A waveguide of width 4 with three bulges

x | 0 | 2 | 6 | 10 | 14 | 15 | 17 | 19 | 21
ceiling | 4 | 6 | 5 | 2 | 4 | 3 | 4 | 2 | 0
floor | 0 | −1 | −2 | −2 | −2 | −1 | −3 | −4 | −4

Two hard walls run straight between these heights, and level beyond them. Bound the eigenvalues λₙ of −∇² below the continuum.

Bounds are rounded outwards (lower ones down, upper ones up), and all levels with the potential V are rounded down. Gaps and percentages come from the printed numbers.

The continuum's edge is π²/16 = 0.6168503. A cross-section of width w costs at least V = π²/w², so the lowest level of −f″ + Vf is a lower bound. Trial states f(x) times the local transverse ground state instead see W = V + (π²(a² + ab + b²)/3 + (a − b)²/4)/w², where a and b are the floor's and ceiling's slopes. So every level of −f″ + Wf is an upper bound (Born–Huang).

x | w | a, b | Ww²
0 to 2 | 4 to 7 | −1/2, 1 | 5π²/4 + 9/16 = 12.90
2 to 6 | 7 | −1/4, −1/4 | 17π²/16 = 10.49
6 to 10 | 7 to 4 | 0, −3/4 | 19π²/16 + 9/64 = 11.86
10 to 14 | 4 to 6 | 0, 1/2 | 13π²/12 + 1/16 = 10.75
14 to 15 | 6 to 4 | 1, −1 | 4π²/3 + 1 = 14.16
15 to 17 | 4 to 7 | −1, 1/2 | 5π²/4 + 9/16 = 12.90
17 to 19 | 7 to 6 | −1/2, −1 | 19π²/12 + 1/16 = 15.69
19 to 21 | 6 to 4 | 0, −1 | 4π²/3 + 1/4 = 13.41

At the energy edge − κ², the solution that decays on the left starts with f′/f = κ. By Sturm, a level lies lower exactly if f has a node or ends with f′/f < −κ. In unit steps, integrate with each step's least V at κ = 0.59, and with its largest W at κ = 0.51. The integration carries unrounded values.

to x | w there | least V | f′/f | largest W | f′/f
1 | 11/2 | 0.326 | 0.409 | 0.806 | 0.624
2 | 7 | 0.201 | 0.240 | 0.426 | 0.430
3 | 7 | 0.201 | 0.137 | 0.214 | 0.193
4 | 7 | 0.201 | 0.060 | 0.214 | 0.036
5 | 7 | 0.201 | −0.008 | 0.214 | −0.110
6 | 7 | 0.201 | −0.078 | 0.214 | −0.294
7 | 25/4 | 0.201 | −0.159 | 0.304 | −0.497
8 | 11/2 | 0.253 | −0.209 | 0.392 | −0.907
9 | 19/4 | 0.326 | −0.192 | 0.526 | −5.3
10 | 4 | 0.437 | −0.040 | 0.741 | node
11 | 9/2 | 0.487 | 0.171 | 0.672 | –
12 | 5 | 0.395 | 0.251 | 0.531 | –
13 | 11/2 | 0.326 | 0.246 | 0.430 | –
14 | 6 | 0.274 | 0.202 | 0.356 | –
15 | 4 | 0.274 | 0.173 | 0.885 | –
16 | 11/2 | 0.326 | 0.196 | 0.806 | –
17 | 7 | 0.201 | 0.106 | 0.426 | –
18 | 13/2 | 0.201 | 0.033 | 0.371 | –
19 | 6 | 0.234 | −0.002 | 0.436 | –
20 | 5 | 0.274 | 0.003 | 0.536 | –
21 | 4 | 0.395 | 0.124 | 0.838 | –

The first ends above −0.59 with no node, so no level is below 0.2687. The second has a node, so λ₁ ≤ 0.3568. These and finer steps give these levels, where with V only the first is a bound:

step | levels with V | with W
1 | 0.2762, 0.3183, 0.4483, 0.5269 | 0.3458, 0.5691, 0.61184
1/4 | 0.2882, 0.3571, 0.4791, 0.5572 | 0.3281, 0.4994, 0.5686
1/32 | 0.2919, 0.3701, 0.4890, 0.5673 | 0.3237, 0.4808, 0.5566

Cutting off a lead 1.5 widths down with a Robin wall of coefficient κ leaves a tail that costs at least its threshold minus κ². So λₙ is at least the smaller of that and the cut region's n-th level, which finite elements bound by Lehmann–Goerisch. The same functions, with tails that decay at the rate κ, give upper bounds. Binding is the edge minus the upper bound.

n | κ | lower | upper | binding/edge | gap/binding
1 | 0.5476 | 0.316815 | 0.316817 | 48.6% | 0.00067%
2 | 0.4055 | 0.452332 | 0.452350 | 26.7% | 0.011%
3 | 0.2949 | 0.529800 | 0.529806 | 14.1% | 0.0069%
4 | 0.1348 | 0.598658 | 0.598667 | 2.95% | 0.049%

Neumann cuts at x = 0 and 21 leave level 5 at or above 0.7479, so exactly four levels lie below the edge. Of the binding energies of the first four, in steps of 1/32, V gives 108%, 150%, 147% and 273%, and W gives 98%, 83%, 69% and nothing.